Is there a bond in the 11nπ state of BH⁵⁺?

An electron in ℝ³ has H = −½Δ − 5/r_A − 1/r_B in atomic units, with A and B fixed R apart. In ξ = (r_A+r_B)/R and η = (r_B−r_A)/R, the level that becomes 11n in the united atom, 11nπ, has axial angular momentum m = 1, no node in ξ and 9 nodes in η. With its energy E(R), does W = E + 5/R have a well, or dip under its limit at infinite R?

Bounds are rounded outwards (lower ones down, upper ones up), with the well's depth rounded down and distances after "good to" up. The percentage comes from the printed numbers.

The levels 2pπ, 3dπ, … differ only in η nodes and never cross. At large R the first 9 go to A's n = 2 to 9 and B's n = 2, so 11nπ ends at −1/8 on A (in a tie B's state is lower, as it feels the larger neighbour), with n = 10 and parabolic numbers n₁ = 0, n₂ = 8. There W ≈ −1/8 + 4/R − 24/R² − 570/R³ (uncertified), which repels at long range through the charges 1 and 4 of the fragments.

With E = −2p²/R², 2r_Ar_B(H−E) is the sum of X = −∂(ξ²−1)∂ + 1/(ξ²−1) + p²(ξ²−1) − 6Rξ on ξ > 1 and Y = −∂(1−η²)∂ + 1/(1−η²) + p²(1−η²) − 4Rη on |η| < 1. X's lowest eigenvalue α and Y's tenth β grow with p and cancel at the level, so 11nπ lies above a trial energy exactly when α + β > 0 there. On Laguerre and Legendre series, X and Y are diagonal plus a sum of squares. Dropping the squares beyond a cut gives exact floors under α and β, and zeroing the coefficients beyond it gives ceilings.
An uncertified scan of the curve suggests three distances, and their energies the trial value W = −0.0696, where p² = 2.5R + 0.0348R²:
R = 45, p² ≈ 182.97: α ≥ −237.5 and β ≥ 238.4, so α + β ≥ 0.9.
R = 50, p² ≈ 212.00: α ≤ −263.93 and β ≤ 263.74, so α + β ≤ −0.19.
R = 55, p² ≈ 242.77: α ≥ −290.4 and β ≥ 290.5, so α + β ≥ 0.1.
So W is under −0.0696 at 50 but above it at 45 and 55, and has a minimum between. Shorter cuts at N Laguerre and L Legendre terms show how many that takes:
N | L | W(45) ≥ | W(50) ≤ | W(55) ≥ | well? | time
2 | 15 | −0.15978 | −0.05494 | −0.32142 | undecided | 7 ms
2 | 17 | −0.12317 | −0.06356 | −0.17484 | undecided | 8 ms
3 | 19 | −0.07143 | −0.06765 | −0.12509 | undecided | 9 ms
3 | 21 | −0.07013 | −0.06922 | −0.08508 | undecided | 9 ms
3 | 24 | −0.06879 | −0.06977 | −0.07018 | undecided | 10 ms
4 | 27 | −0.06839 | −0.06980 | −0.06947 | yes | 10 ms

Closer triples narrow it. W(50) is at least 2.2×10⁻⁵ under W(49) and 4.3×10⁻⁵ under W(51). W(49.8) is at least 1.1×10⁻⁶ under W(49.6) and 1.7×10⁻⁶ under W(50). W(49.78) is at least 9.2×10⁻⁹ under W(49.76) and 1.9×10⁻⁸ under W(49.8). So a minimum lies within 0.02 of 49.78, where W ≤ −0.069803.

Here are more enclosures along 11nπ. The kinetic energy T, and W's slope, which the virial theorem gives as −(W+T)/R from unrounded values, are uncertified.
R | E | W + 1/8 | T | slope
30 | [−0.1853, −0.1852] | [0.1063, 0.1065] | 0.227 | −0.0069
40 | [−0.18634, −0.18633] | [0.06366, 0.06367] | 0.148 | −0.0022
50 | [−0.16981, −0.16980] | [0.05519, 0.05520] | 0.0690 | 1.6×10⁻⁵
55.2 | [−0.16004, −0.16003] | [0.05553, 0.05555] | 0.0696 | −1.7×10⁻⁶
62 | [−0.15200, −0.15199] | [0.05364, 0.05366] | 0.101 | −0.00048
80 | [−0.1430, −0.1429] | [0.0445, 0.0446] | 0.117 | −0.00046
120 | [−0.1355, −0.1354] | [0.0311, 0.0313] | 0.122 | −0.00024

To cover the gaps between these points, note that the product RE falls as R grows, with slope −T. So a floor under E at R keeps W ≥ −0.0701 inwards as far as (RE + 5)/(−0.0701):
E(55.2) ≥ −0.16004 gives RW ≥ −3.834208, good to 54.7.
E(54.7) ≥ −0.16088 gives RW ≥ −3.800136, good to 54.22.
E(54.22) ≥ −0.16171 gives RW ≥ −3.7679162, good to 53.76.
E(53.76) ≥ −0.16253 gives RW ≥ −3.7376128, good to 53.32.
E(53.32) ≥ −0.16333 gives RW ≥ −3.7087556, good to 52.91.
E(52.91) ≥ −0.16409 gives RW ≥ −3.6820019, good to 52.53.
E(52.53) ≥ −0.16481 gives RW ≥ −3.6574693, good to 52.18.
E(52.18) ≥ −0.16549 gives RW ≥ −3.6352682, good to 51.86.
E(51.86) ≥ −0.16611 gives RW ≥ −3.6144646, good to 51.57.
E(51.57) ≥ −0.16667 gives RW ≥ −3.5951719, good to 51.29.
In all, 37 steps reach 0, the shortest 0.20 long at R = 49.9. W ≥ −0.06986 takes 96 steps (0.9 s). W ≥ −0.069812 takes 256 steps (2.7 s).

So the least W for R ≤ 55.2 is in [−0.069812, −0.069803], a gap of 2.6% of the depth 0.000344 that comes next. Leaving the well outwards costs at least 0.000344 hartree, as W(55.2) ≥ −0.069459. Its bottom is at least 0.055 above −1/8, so this well is only metastable.